Two-electron density-matrix bounds for SnO⁻, (11e, 8o)

The bond length is set to 1.90 Å. H is the Coulomb Hamiltonian of 11 electrons in the 8 natural orbitals of a ²B₂ CASSCF/def2-SVP (core potential on Sn) solution, with 10 inner orbitals (5 a₁, 1 a₂, 2 b₁, 2 b₂) kept full. This finite model is defined by its integrals in double precision, and its lower bounds say nothing about the continuum.

Orbitals (C2v labels; main atomic weights):
1 (a₁): σ on O; O 2s 87%
2 (a₁): σ on Sn; Sn 5s 82%, Sn 5p 8%
3 (b₂): π; O 2p 80%, Sn 5p 20%
4 (a₁): σ; O 2p 73%, Sn 5p 22%
5 (b₁): π; O 2p 74%, Sn 5p 25%
6 (b₂): π*; Sn 5p 78%, O 2p 20%
7 (b₁): π*; Sn 5p 69%, O 2p 25%
8 (a₁): σ*; Sn 5p 51%, O 2p 16%, non-valence 18%

The determinant Φ with occupations |22222100⟩ and unpaired spins up lies at −288.0813 hartree. E is H's lowest doublet eigenvalue, in millihartree (mEh) from there, and −E will be called the correlation energy. How closely does each positivity condition bound E, and what does it forbid?

Energy bounds are rounded outwards (lower ones down, upper ones up). The gaps and percentages that follow come from the printed numbers, and are rounded down where marked ≥.

⟨H⟩ is linear in the one- and two-electron density matrices (the moments), so its minimum under conditions that every state obeys is a lower bound, here certified in interval arithmetic. The minimizing moments are called the optimum. With annihilators a, occupations n = a†a and their total N, ⟨B†B⟩ ≥ 0 for any linear combination B of monomials aa (D), a†a† (Q) or a†a (G). For aaa (T1) or a†aa (T2), the three-electron terms cancel in ⟨B†B + BB†⟩ ≥ 0. With S_z = S = 1/2, the sum rules are ⟨X(N↑ − 6)⟩ = ⟨X(N↓ − 5)⟩ = ⟨XS₊⟩ = 0 for X = 1 or a†a. They fix 15 ↑↑, 30 ↑↓ and 10 ↓↓ electron pairs, and 1, 6 and 3 hole pairs. The 876 distinct moments fill blocks of these sizes.
operators | A₁ | A₂ | B₁ | B₂
D, Q, ΔS_z = 0 | 24 | 8 | 16 | 16
D, Q, ΔS_z = ±1 | 8 | 4 | 8 | 8
G, ΔS_z = 0 | 48 | 16 | 32 | 32
G, ΔS_z = ±1 | 24 | 8 | 16 | 16
T1, ΔS_z = ±1/2 | 64 | 48 | 56 | 56
T1, ΔS_z = ±3/2 | 12 | 16 | 14 | 14
T2, ΔS_z = ±1/2 | 224 | 144 | 184 | 184
T2, ΔS_z = ±3/2 | 64 | 48 | 56 | 56

H couples Φ by V = 154 mEh to a function with occupations |22220120⟩ that lies Δ = 593 above it, so those two alone reach about Δ/2 − √(V² + Δ²/4) = −38. Full CI (252 ²B₂ functions) gives a state Ψ with the leading weights |22222100⟩ 0.910, |22220120⟩ 0.028, |22121210⟩ 0.019, |22211111⟩ 0.017, |22202102⟩ 0.0073, |22112201⟩ 0.0067 and occupations 1.999, 1.995, 1.968, 1.955, 1.895, 1.031, 0.109, 0.047. Ψ proves E ≤ −108.980 and is numerically exact, so a lower bound's gap to that is its own slack. Among cheaper upper bounds, CISD (57 functions) gives −98.3, CISDT (152 functions) gives −104.2 and CISDTQ (234 functions) gives −108.23, with excitations counted by orbital occupations.

In the ladder, Pauli caps each spin orbital at one electron. An eigenvalue is the least value of a condition's mean square over B with coefficients of norm 1, and the last column has those below −10⁻⁵ of the next two conditions, at each optimum.
conditions | E ≥ | gap | gap over −E | seconds | eigenvalues
D | −9920 | 9811.02 | 9003% | 0.8 | Q −4.4, G −24
D+Pauli | −7157 | 7048.02 | 6467% | 0.7 | Q −1.0, G −7.9
DQ | −564 | 455.02 | 418% | 0.8 | G −1.1, T1 −0.35
DG | −140.9 | 31.92 | 29% | 0.9 | Q −0.11, T1 −0.083
DQG | −116.03 | 7.05 | 6.5% | 1.3 | T1 −0.0038, T2 −0.0082
DQG+T1 | −114.55 | 5.57 | 5.1% | 2.1 | T2 −0.0048
DQG+T2 | −109.685 | 0.705 | 0.65% | 12 | –
DQG+T1+T2 | −109.685 | 0.705 | 0.65% | 13 | –

D alone lets orbital 2 [σ on Sn] hold 5.05 electrons, and Pauli closes 28% of the D gap.

The D+Pauli optimum violates Q, for example on orbital 2 [σ on Sn]. For B = a†₂↑a†₂↓, B†B = (1−n₂↑)(1−n₂↓) = 1 − n₂↑ − n₂↓ + n₂↑n₂↓ has the mean 0.002 in Ψ, but −0.766 in that optimum. In all, Q closes 94% of the D+Pauli gap. Imposing this inequality alone gives E ≥ −7112, or 0.7% of the gain from Q.

The DQ optimum violates G, for example on orbitals 4 [σ], 5 [π], 7 [π*] and 8 [σ*]. Take B₁ = a†₇↓a₅↓, B₂ = a†₅↑a₇↑ and B₃ = a†₄↑a₈↑.
rounded mean of | Ψ | DQ
B₁†B₁ = n₅↓(1−n₇↓) = n₅↓ − n₅↓n₇↓ | 0.947 | 0.794
B₂†B₂ = (1−n₅↑)n₇↑ = n₇↑ − n₅↑n₇↑ | 0.054 | 0.201
B₃†B₃ = (1−n₄↑)n₈↑ = n₈↑ − n₄↑n₈↑ | 0.022 | 0.182
B₁†B₂ = a†₅↓a₇↓a†₅↑a₇↑ = a†₅↑a†₅↓a₇↓a₇↑ | −0.165 | −0.392
B₁†B₃ = a†₅↓a₇↓a†₄↑a₈↑ = −a†₄↑a†₅↓a₈↑a₇↓ | 0.075 | 0.374
B₂†B₃ = a†₇↑a₅↑a†₄↑a₈↑ = −a†₄↑a†₇↑a₈↑a₅↑ | −0.027 | −0.001
For B = B₁ + B₂ − B₃, the last column gives ⟨B†B⟩ = 0.794 + 0.201 + 0.182 − 2×0.392 − 2×0.374 + 2×0.001 = −0.353, against 0.597 in Ψ. In all, G closes 98% of the DQ gap. Imposing this 3×3 block alone gives E ≥ −556, or 1.8% of the gain from G. All of G on these 4 orbitals gives E ≥ −443, or 27% of that gain.

The DG optimum violates Q, for example on orbitals 5 [π] and 7 [π*]. Take B₁ = a†₇↑a†₇↓ and B₂ = a†₅↑a†₅↓.
rounded mean of | Ψ | DG
B₁†B₁ = (1−n₇↑)(1−n₇↓) = 1 − n₇↑ − n₇↓ + n₇↑n₇↓ | 0.926 | 0.831
B₂†B₂ = (1−n₅↑)(1−n₅↓) = 1 − n₅↑ − n₅↓ + n₅↑n₅↓ | 0.033 | 0.027
B₁†B₂ = a₇↓a₇↑a†₅↑a†₅↓ = a†₅↑a†₅↓a₇↓a₇↑ | −0.165 | −0.200
In the last column the cross term's size exceeds the Cauchy–Schwarz limit √(0.831×0.027) = 0.150. For B = B₁ + 3B₂, ⟨B†B⟩ = 0.831 + 9×0.027 − 6×0.200 = −0.126, against 0.233 in Ψ. In all, Q closes 78% of the DG gap. Imposing this 2×2 block alone gives E ≥ −140.3, or 2.4% of the gain from Q. All of Q on these 2 orbitals gives E ≥ −139.3, or 6.4% of that gain.

The DQG optimum violates T1, for example on orbitals 2 [σ on Sn], 5 [π] and 7 [π*]. Take B₁ = a₅↓a₂↓a₂↑ and B₂ = a₇↓a₇↑a₅↓ (braces are anticommutators).
rounded mean of | Ψ | DQG
{B₁†, B₁} = n₂↑n₂↓n₅↓ + (1−n₂↑)(1−n₂↓)(1−n₅↓) = 1 − n₂↑ − n₂↓ − n₅↓ + n₂↑n₂↓ + n₂↑n₅↓ + n₂↓n₅↓ | 0.9471 | 0.9454
{B₂†, B₂} = n₅↓n₇↑n₇↓ + (1−n₅↓)(1−n₇↑)(1−n₇↓) | 0.0026 | 0.0013
{B₁†, B₂} = [n₅↓ + (1−n₅↓)]a†₂↑a†₂↓a₇↓a₇↑ = a†₂↑a†₂↓a₇↓a₇↑ | −0.0379 | −0.0528
In the last column the cross term's size exceeds the Cauchy–Schwarz limit √(0.9454×0.0013) = 0.0351. For B = B₁ + 13B₂, ⟨B†B + BB†⟩ = 0.9454 + 169×0.0013 − 26×0.0528 = −0.2077, against 0.4011 in Ψ. In all, T1 closes 21% of the DQG gap. Imposing this 2×2 block alone gives E ≥ −116.01, or 1.4% of the gain from T1. All of T1 on these 3 orbitals gives E ≥ −116.00, or 2.0% of that gain.

The DQG optimum violates T2, for example on orbitals 4 [σ], 7 [π*] and 8 [σ*]. Take B₁ = a†₇↑a₈↓a₄↑ and B₂ = a†₇↓a₈↓a₄↓.
rounded mean of | Ψ | DQG
{B₁†, B₁} = n₄↑(1−n₇↑)n₈↓ + (1−n₄↑)n₇↑(1−n₈↓) = n₇↑ − n₄↑n₇↑ + n₄↑n₈↓ − n₇↑n₈↓ | 0.0101 | 0.0080
{B₂†, B₂} = n₄↓(1−n₇↓)n₈↓ + (1−n₄↓)n₇↓(1−n₈↓) | 0.0025 | −0.0002
{B₁†, B₂} = −[n₈↓ + (1−n₈↓)]a†₄↑a†₇↓a₇↑a₄↓ = −a†₄↑a†₇↓a₇↑a₄↓ | −0.0023 | −0.0058
The last column's −0.0002 for B₂ is already impossible, and the cross term makes it worse. For B = B₁ + 2B₂, ⟨B†B + BB†⟩ = 0.0080 − 4×0.0002 − 4×0.0058 = −0.0160, against 0.0109 in Ψ. In all, T2 closes 90% of the DQG gap. Imposing this 2×2 block alone gives E ≥ −115.93, or 1.6% of the gain from T2. All of T2 on these 3 orbitals gives E ≥ −115.85, or 2.8% of that gain.

The DQG+T1 optimum violates T2, for example on orbitals 3 [π], 4 [σ], 7 [π*] and 8 [σ*]. Take B₁ = a†₇↑a₇↓a₄↓, B₂ = a†₃↑a₄↓a₃↓ and B₃ = a†₈↑a₈↓a₄↓.
rounded mean of | Ψ | DQG+T1
{B₁†, B₁} = n₄↓(1−n₇↑)n₇↓ + (1−n₄↓)n₇↑(1−n₇↓) = n₇↑ − n₄↓n₇↑ + n₄↓n₇↓ − n₇↑n₇↓ | 0.0186 | 0.0187
{B₂†, B₂} = (1−n₃↑)n₃↓n₄↓ + n₃↑(1−n₃↓)(1−n₄↓) | 0.0049 | 0.0045
{B₃†, B₃} = n₄↓(1−n₈↑)n₈↓ + (1−n₄↓)n₈↑(1−n₈↓) | 0.0017 | 0.0010
{B₁†, B₂} = −[n₄↓ + (1−n₄↓)]a†₃↑a†₇↓a₇↑a₃↓ = −a†₃↑a†₇↓a₇↑a₃↓ | −0.0023 | −0.0034
{B₁†, B₃} = [n₄↓ + (1−n₄↓)]a†₇↓a†₈↑a₈↓a₇↑ = a†₇↓a†₈↑a₈↓a₇↑ | −0.0034 | −0.0040
{B₂†, B₃} = −[n₄↓ + (1−n₄↓)]a†₃↓a†₈↑a₈↓a₃↑ = −a†₃↓a†₈↑a₈↓a₃↑ | −0.0006 | −0.0012
For B = B₁ + B₂ + 3B₃, the last column gives ⟨B†B + BB†⟩ = 0.0187 + 0.0045 + 9×0.0010 − 2×0.0034 − 6×0.0040 − 6×0.0012 = −0.0058, against 0.0102 in Ψ. In all, T2 closes 87% of the DQG+T1 gap. Imposing this 3×3 block alone gives E ≥ −114.53, or 0.4% of the gain from T2. All of T2 on these 4 orbitals gives E ≥ −114.51, or 0.8% of that gain.

The optima's moments, here and above, are uncertified. In this selection, n with no arrow counts both spins, and S is an orbital's spin.
rounded mean of | Ψ | DQG+T1+T2 | DQG+T1 | DQG | DQ
n₁ | 1.999 | 1.999 | 1.998 | 1.998 | 1.996
n₂ | 1.995 | 1.995 | 1.993 | 1.990 | 1.926
n₃ | 1.968 | 1.968 | 1.963 | 1.962 | 1.755
n₄ | 1.955 | 1.954 | 1.950 | 1.949 | 1.634
n₅ | 1.895 | 1.894 | 1.886 | 1.885 | 1.595
n₆ | 1.031 | 1.032 | 1.037 | 1.038 | 1.233
n₇ | 0.109 | 0.110 | 0.122 | 0.126 | 0.424
n₈ | 0.047 | 0.049 | 0.052 | 0.052 | 0.436
a†₇↑a†₇↓a₅↓a₅↑ | −0.165 | −0.166 | −0.175 | −0.175 | −0.392
a†₈↑a†₈↓a₄↓a₄↑ | −0.090 | −0.093 | −0.098 | −0.102 | −0.351
a†₇↑a†₇↓a₂↓a₂↑ | −0.038 | −0.039 | −0.045 | −0.053 | −0.048
S₅·S₇ | −0.026 | −0.025 | −0.027 | −0.027 | −0.014
S₄·S₈ | −0.018 | −0.017 | −0.019 | −0.019 | 0.000

So −109.685 ≤ E ≤ −108.980. CISD provably holds at least 98.3/116.03 ≥ 84.7% of the correlation energy by DQG, and 98.3/109.685 ≥ 89.6% by DQG+T1+T2.